Traces of powers of H for eight Pauli strings on three qubits

Each site has a spin ½ with Pauli matrices X, Y, Z, and a string is a product of these. From symmetries and four moments of the spectrum, bound the lowest eigenvalue E₀ of
  (a) H = Y₂ + 3X₃ − 3Z₁X₃ + 3X₂Y₃ + 4Y₂Y₃ − Z₁Z₂X₃ + Z₁X₂Z₃ + 3Z₁X₂Y₃
  (b) H = Y₂ − 2X₃ + 2Z₁X₃ + X₂Y₃ − 2Y₂Y₃ + 2Z₁Z₂X₃ + 2Z₁X₂Z₃ − Z₁X₂Y₃
  (c) H = Y₂ − X₃ + Z₁X₃ − X₂Y₃ − Y₂Y₃ + Z₁Z₂X₃ − Z₁X₂Z₃ + Z₁X₂Y₃

Bounds are rounded outwards (lower ones down, upper ones up). Percentages come from the rounded numbers as printed.

(a) Let τ be the trace divided by 8, which picks out the constant term. Then τ(H) = 0 and τ(H²) = 1 + 9 + 9 + 9 + 16 + 1 + 1 + 9 = 55. The commuting pairs give
  2(Y₂)(3X₃) = 6Y₂X₃
  2(Y₂)(−3Z₁X₃) = −6Z₁Y₂X₃
  2(Y₂)(4Y₂Y₃) = 8Y₃
  2(3X₃)(−3Z₁X₃) = −18Z₁
  2(3X₃)(−Z₁Z₂X₃) = −6Z₁Z₂
  2(−3Z₁X₃)(−Z₁Z₂X₃) = 6Z₂
  2(3X₂Y₃)(−Z₁Z₂X₃) = 6Z₁Y₂Z₃
  2(3X₂Y₃)(3Z₁X₂Y₃) = 18Z₁
  2(4Y₂Y₃)(−Z₁Z₂X₃) = −8Z₁X₂Z₃
  2(4Y₂Y₃)(Z₁X₂Z₃) = 8Z₁Z₂X₃
  2(−Z₁Z₂X₃)(Z₁X₂Z₃) = −2Y₂Y₃
  2(−Z₁Z₂X₃)(3Z₁X₂Y₃) = 6Y₂Z₃
so H² = 55 + 6Y₂X₃ − 6Z₁Y₂X₃ + 8Y₃ + 6Y₂Z₃ − 6Z₁Z₂ − 8Z₁X₂Z₃ + 6Z₁Y₂Z₃ + 6Z₂ + 8Z₁Z₂X₃ − 2Y₂Y₃. Pairing equal strings, τ(H³) = 4·(−2) − 8 − 8 = −24 and τ(H⁴) = 55² + 6² + 6² + 8² + 6² + 6² + 8² + 6² + 6² + 8² + 2² = 3437.

By Samuelson's inequality, a value taken by a fraction w of a list is within √(variance·(1/w − 1)) of its mean. With w = 1/8, E₀ ≥ −√(55·7) = −√385 ≥ −19.6215.

The same inequality holds for the spectrum of (H − 1/2)². For (H − a)², the mean is τ(H²) + a² and the variance is τ(H⁴) − τ(H²)² − 4aτ(H³) + 4a²τ(H²). Here the mean is 55 + 1/4 = 221/4 and the variance is 3437 − 3025 + 48 + 55 = 515. So (E₀ − 1/2)² ≤ 221/4 + √(515·7) = 221/4 + √3605, and E₀ ≥ −10.2374.

The best mixed state proportional to (H − b)² has as its energy the lower root of τ(H²)x² − τ(H³)x − τ(H²)². From 55x² + 24x − 3025 = 0, E₀ ≤ −7.6375. To do better, take the state (unnormalized, with Z = 1 on ↑):
  6|↓↑↑⟩ + (−6 + i)|↓↑↓⟩ + (2 − 2i)|↓↓↑⟩ + (2 + 2i)|↓↓↓⟩ on sites 1, 2 and 3, with ⟨Y₂⟩ = ⟨Y₂Y₃⟩ = −52/89, ⟨X₃⟩ = −72/89, ⟨Z₁X₃⟩ = ⟨Z₁Z₂X₃⟩ = 72/89, ⟨X₂Y₃⟩ = 4/89, ⟨Z₁X₂Y₃⟩ = −4/89, ⟨Z₁X₂Z₃⟩ = −44/89
This gives ⟨H⟩ = −52/89 + 3·(−72/89) − 3·(72/89) + 3·(4/89) + 4·(−52/89) − 72/89 − 44/89 + 3·(−4/89) = −808/89 ≤ −9.0786.

Hence −10.2374 ≤ E₀ ≤ −9.0786, a gap of 13% of the trial energy's depth below the spectrum's mean (at 0). Numerically (uncertified) E₀ ≈ −9.1018, so the lower bound has 98% of the slack.

(b) Here τ(H²) = 1 + 4 + 4 + 1 + 4 + 4 + 4 + 1 = 23. The commuting pairs give
  2(Y₂)(−2X₃) = −4Y₂X₃
  2(Y₂)(2Z₁X₃) = 4Z₁Y₂X₃
  2(Y₂)(−2Y₂Y₃) = −4Y₃
  2(−2X₃)(2Z₁X₃) = −8Z₁
  2(−2X₃)(2Z₁Z₂X₃) = −8Z₁Z₂
  2(2Z₁X₃)(2Z₁Z₂X₃) = 8Z₂
  2(X₂Y₃)(2Z₁Z₂X₃) = −4Z₁Y₂Z₃
  2(X₂Y₃)(−Z₁X₂Y₃) = −2Z₁
  2(−2Y₂Y₃)(2Z₁Z₂X₃) = −8Z₁X₂Z₃
  2(−2Y₂Y₃)(2Z₁X₂Z₃) = −8Z₁Z₂X₃
  2(2Z₁Z₂X₃)(2Z₁X₂Z₃) = 8Y₂Y₃
  2(2Z₁Z₂X₃)(−Z₁X₂Y₃) = 4Y₂Z₃
so H² = 23 − 4Y₂X₃ + 4Z₁Y₂X₃ − 4Y₃ − 10Z₁ + 4Y₂Z₃ − 8Z₁Z₂ − 8Z₁X₂Z₃ − 4Z₁Y₂Z₃ + 8Z₂ − 8Z₁Z₂X₃ + 8Y₂Y₃. Pairing equal strings, τ(H³) = −2·8 + 2·(−8) + 2·(−8) = −48 and τ(H⁴) = 23² + 4² + 4² + 4² + 10² + 4² + 8² + 8² + 4² + 8² + 8² + 8² = 1029.

With w = 1/8, E₀ ≥ −√(23·7) = −√161 ≥ −12.6886.

The same inequality holds for the spectrum of (H − 1)². Here the mean is 23 + 1 = 24 and the variance is 1029 − 529 + 192 + 92 = 784. So (E₀ − 1)² ≤ 24 + √(784·7) = 24 + 28√7, and E₀ ≥ −8.9036.

From 23x² + 48x − 529 = 0, E₀ ≤ −5.9515. To do better, take the state:
  5|↓↑↑⟩ + 5|↓↑↓⟩ + 2|↓↓↑⟩ + (−2 − 2i)|↓↓↓⟩ on sites 1, 2 and 3, with ⟨Y₂⟩ = ⟨X₂Y₃⟩ = −10/31, ⟨X₃⟩ = 21/31, ⟨Z₁X₃⟩ = −21/31, ⟨Y₂Y₃⟩ = 20/31, ⟨Z₁X₂Y₃⟩ = 10/31, ⟨Z₁X₂Z₃⟩ = −20/31, ⟨Z₁Z₂X₃⟩ = −29/31
This gives ⟨H⟩ = −10/31 − 2·(21/31) + 2·(−21/31) − 10/31 − 2·(20/31) + 2·(−29/31) + 2·(−20/31) − 10/31 = −252/31 ≤ −8.1290.

Hence −8.9036 ≤ E₀ ≤ −8.1290, a gap of 9.5% of the trial energy's depth below the spectrum's mean (at 0). Numerically E₀ ≈ −8.1466, so the lower bound has 98% of the slack.

(c) Here τ(H²) = 1 + 1 + 1 + 1 + 1 + 1 + 1 + 1 = 8. The commuting pairs give
  2(Y₂)(−X₃) = −2Y₂X₃
  2(Y₂)(Z₁X₃) = 2Z₁Y₂X₃
  2(Y₂)(−Y₂Y₃) = −2Y₃
  2(−X₃)(Z₁X₃) = −2Z₁
  2(−X₃)(Z₁Z₂X₃) = −2Z₁Z₂
  2(Z₁X₃)(Z₁Z₂X₃) = 2Z₂
  2(−X₂Y₃)(Z₁Z₂X₃) = 2Z₁Y₂Z₃
  2(−X₂Y₃)(Z₁X₂Y₃) = −2Z₁
  2(−Y₂Y₃)(Z₁Z₂X₃) = −2Z₁X₂Z₃
  2(−Y₂Y₃)(−Z₁X₂Z₃) = 2Z₁Z₂X₃
  2(Z₁Z₂X₃)(−Z₁X₂Z₃) = −2Y₂Y₃
  2(Z₁Z₂X₃)(Z₁X₂Y₃) = −2Y₂Z₃
so H² = 8 − 2Y₂X₃ + 2Z₁Y₂X₃ − 2Y₃ − 4Z₁ − 2Y₂Z₃ − 2Z₁Z₂ − 2Z₁X₂Z₃ + 2Z₁Y₂Z₃ + 2Z₂ + 2Z₁Z₂X₃ − 2Y₂Y₃. Pairing equal strings, τ(H³) = 2 + 2 + 2 = 6 and τ(H⁴) = 8² + 2² + 2² + 2² + 4² + 2² + 2² + 2² + 2² + 2² + 2² + 2² = 120.

With w = 1/8, E₀ ≥ −√(8·7) = −2√14 ≥ −7.4834.

The same inequality holds for the spectrum of (H − 3/2)². Here the mean is 8 + 9/4 = 41/4 and the variance is 120 − 64 − 36 + 72 = 92. So (E₀ − 3/2)² ≤ 41/4 + √(92·7) = 41/4 + 2√161, and E₀ ≥ −4.4689.

From 8x² − 6x − 64 = 0, E₀ ≤ −2.4781. To do better, take the state:
  (6 + 2i)|↓↑↑⟩ + 7|↓↑↓⟩ + (1 − 5i)|↓↓↑⟩ on sites 1, 2 and 3, with ⟨Y₂⟩ = −64/115, ⟨X₃⟩ = 84/115, ⟨Z₁X₃⟩ = ⟨Z₁Z₂X₃⟩ = −84/115, ⟨X₂Y₃⟩ = 14/23, ⟨Y₂Y₃⟩ = 14/115, ⟨Z₁X₂Y₃⟩ = −14/23, ⟨Z₁X₂Z₃⟩ = 8/115
This gives ⟨H⟩ = −64/115 − 84/115 − 84/115 − 14/23 − 14/115 − 84/115 − 8/115 − 14/23 = −478/115 ≤ −4.1565.

Hence −4.4689 ≤ E₀ ≤ −4.1565, a gap of 7.5% of the trial energy's depth below the spectrum's mean (at 0). Numerically E₀ ≈ −4.1861, so the lower bound has 91% of the slack.